Temple's bound with a proved gap for a 12-site piece of the triangular lattice in the Hubbard model

The sites, with one orbital each, lie on a triangular grid:

     1   2   3
   4   5   6
 7   8   9  10  11
              12

The 21 nearest-neighbour bonds are 1–2–3, 4–5–6, 7–8–9–10–11–12, 1–4, 1–5, 2–5, 2–6, 3–6, 4–7, 4–8, 5–8, 5–9, 6–9, 6–10 and 10–12. The Hamiltonian is H = −t Σ hᵢⱼ + U Σ nᵢ↑nᵢ↓, where hᵢⱼ = Σσ (c†ᵢσ cⱼσ + h.c.) hops along a bond. Here t = −1 and U = 3, so energies are in units of |t|.

With four electrons and total spin 0, this finite lattice model has 1,716 multiplets, with energies E₀ ≤ E₁ ≤ …. We bound E₀ from both sides, using only products of the Hamiltonian with vectors.

Bounds are rounded outwards: lower ones (including Temple's ρ) down, and upper ones (the mean energies) up. Differences and percentages come from the printed numbers.

Temple's inequality says that a state with mean energy m and variance σ² gives E₀ ≥ m − σ²/(ρ − m), provided that m < ρ ≤ E₁. It follows from ⟨(H − E₀)(H − ρ)⟩ ≥ 0. A Ritz value for E₁ is an upper bound, so it can't serve as ρ. But the repulsion is positive, so no level Eⱼ falls as U grows, and at U = 0 all are known. The one-electron levels are −2.1534, −2, −1.7129, −1.1913, −1 (twice), −0.6286, 0.4041, 1, 1.8713, 2.3687 and 4.0421. Listing their occupations from the lowest up, the free singlets begin:

level | occupations | energy
E₀ | 22 | −8.3068
E₁ | 211 | −8.0197
E₂ | 121 | −7.8663
E₃ | 202 | −7.7326
E₄ | 112 | −7.5792
E₅ | 2101 | −7.4981
E₆ | 022 | −7.4258
E₇ | 1201 | −7.3447
E₈–E₉ | 21001, 210001 | −7.3068
E₁₀ | 2011 | −7.2110

The free E₁ gives ρ = −8.020, but at U = 3 the best trial state has m = −7.547434, which is above it. So start from E₁₀ ≥ −7.212 and raise U in steps, with the start and the steps planned from the numerical low spectrum up to the final U. Eⱼ ≥ x means that at most j levels lie below x, so finding i of them in a window under x leaves at most j − i below the window, there and at all larger U. Residuals verify each value to 10⁻⁴ (0.07 s in all, without the planning).

U | known | eigenvalues found below that | conclusion
0.2 | E₁₀ ≥ −7.212 | −7.2190, −7.2326, −7.2557, −7.3312, −7.3828 | E₅ ≥ −7.383
0.5 | E₅ ≥ −7.383 | −7.3920 | E₄ ≥ −7.393
0.8 | E₄ ≥ −7.393 | −7.4041 | E₃ ≥ −7.405
1.3 | E₃ ≥ −7.405 | −7.41093 | E₂ ≥ −7.412
1.7 | E₂ ≥ −7.412 | −7.4243 | E₁ ≥ −7.425

So ρ = −7.425 is valid at U = 3, whereas such a chain from E₇ or E₈ is estimated to end near −7.46 or −7.60. The trial states are Lanczos vectors grown from the free ground singlet, which has Σ⟨nᵢ↑nᵢ↓⟩ = 0.0296 + 0.0390 + 0.0057 + 0.0550 + 0.1227 + 0.1155 + 0.0013 + 0.0356 + 0.0429 + 0.0273 + 2×0.0003 = 0.4752, and so m ≈ −8.3068 + 3×0.4752. The tridiagonal matrix begins with −6.88, −0.55, 2.33, 3.16, 5.89 on its diagonal and 1.73, 3.83, 5.16, 5.79 beside it. Lehmann's bound is Temple's for the vector of the same Krylov space that makes it highest. Widths are shares of the 0.666 that m gains in all.

Lanczos steps | m ≥ E₀ | σ² | ρ − m | Temple | width | Lehmann | width
0 | −6.881 | 3.00 | −0.544 | no bound | – | no bound | –
1 | −7.324 | 0.898 | −0.101 | no bound | – | no bound | –
2 | −7.4382 | 0.377 | 0.0132 | −36.0 | 4289% | −33.5 | 3913%
3 | −7.489 | 0.227 | 0.064 | −11.1 | 542% | −9.75 | 339%
4 | −7.514 | 0.0886 | 0.089 | −8.51 | 150% | −8.13 | 92%
6 | −7.535 | 0.0368 | 0.110 | −7.87 | 50% | −7.68 | 22%
8 | −7.5430 | 0.0102 | 0.1180 | −7.630 | 13% | −7.583 | 6.0%
10 | −7.5454 | 0.00369 | 0.1204 | −7.577 | 4.7% | −7.559 | 2.0%
12 | −7.5465 | 0.00216 | 0.1215 | −7.565 | 2.8% | −7.5519 | 0.81%
15 | −7.5472 | 0.000465 | 0.1222 | −7.5511 | 0.59% | −7.5487 | 0.23%
20 | −7.547418 | 0.000040 | 0.122418 | −7.54775 | 0.050% | −7.54754 | 0.018%
25 | −7.547434 | 0.0000021 | 0.122434 | −7.547452 | 0.0027% | −7.547443 | 0.0014%

Taking E₀ ≈ −7.547434, after eight steps the upper bound is off by 0.0044 and Temple's by 0.083. The inequality allows the admixed states to sit at ρ, 0.122 above E₀, while their typical excitation energy σ²/(m − E₀) is 0.0102/0.0044 ≈ 2.3. The numerical E₁ ≈ −7.190 in place of ρ would narrow Temple's last bracket by a factor of 2.92. Temple's last bound is −7.547452, and Lehmann's best gives −7.547443 ≤ E₀ ≤ −7.547434. This singlet is nondegenerate, with the next at least 0.122434 higher.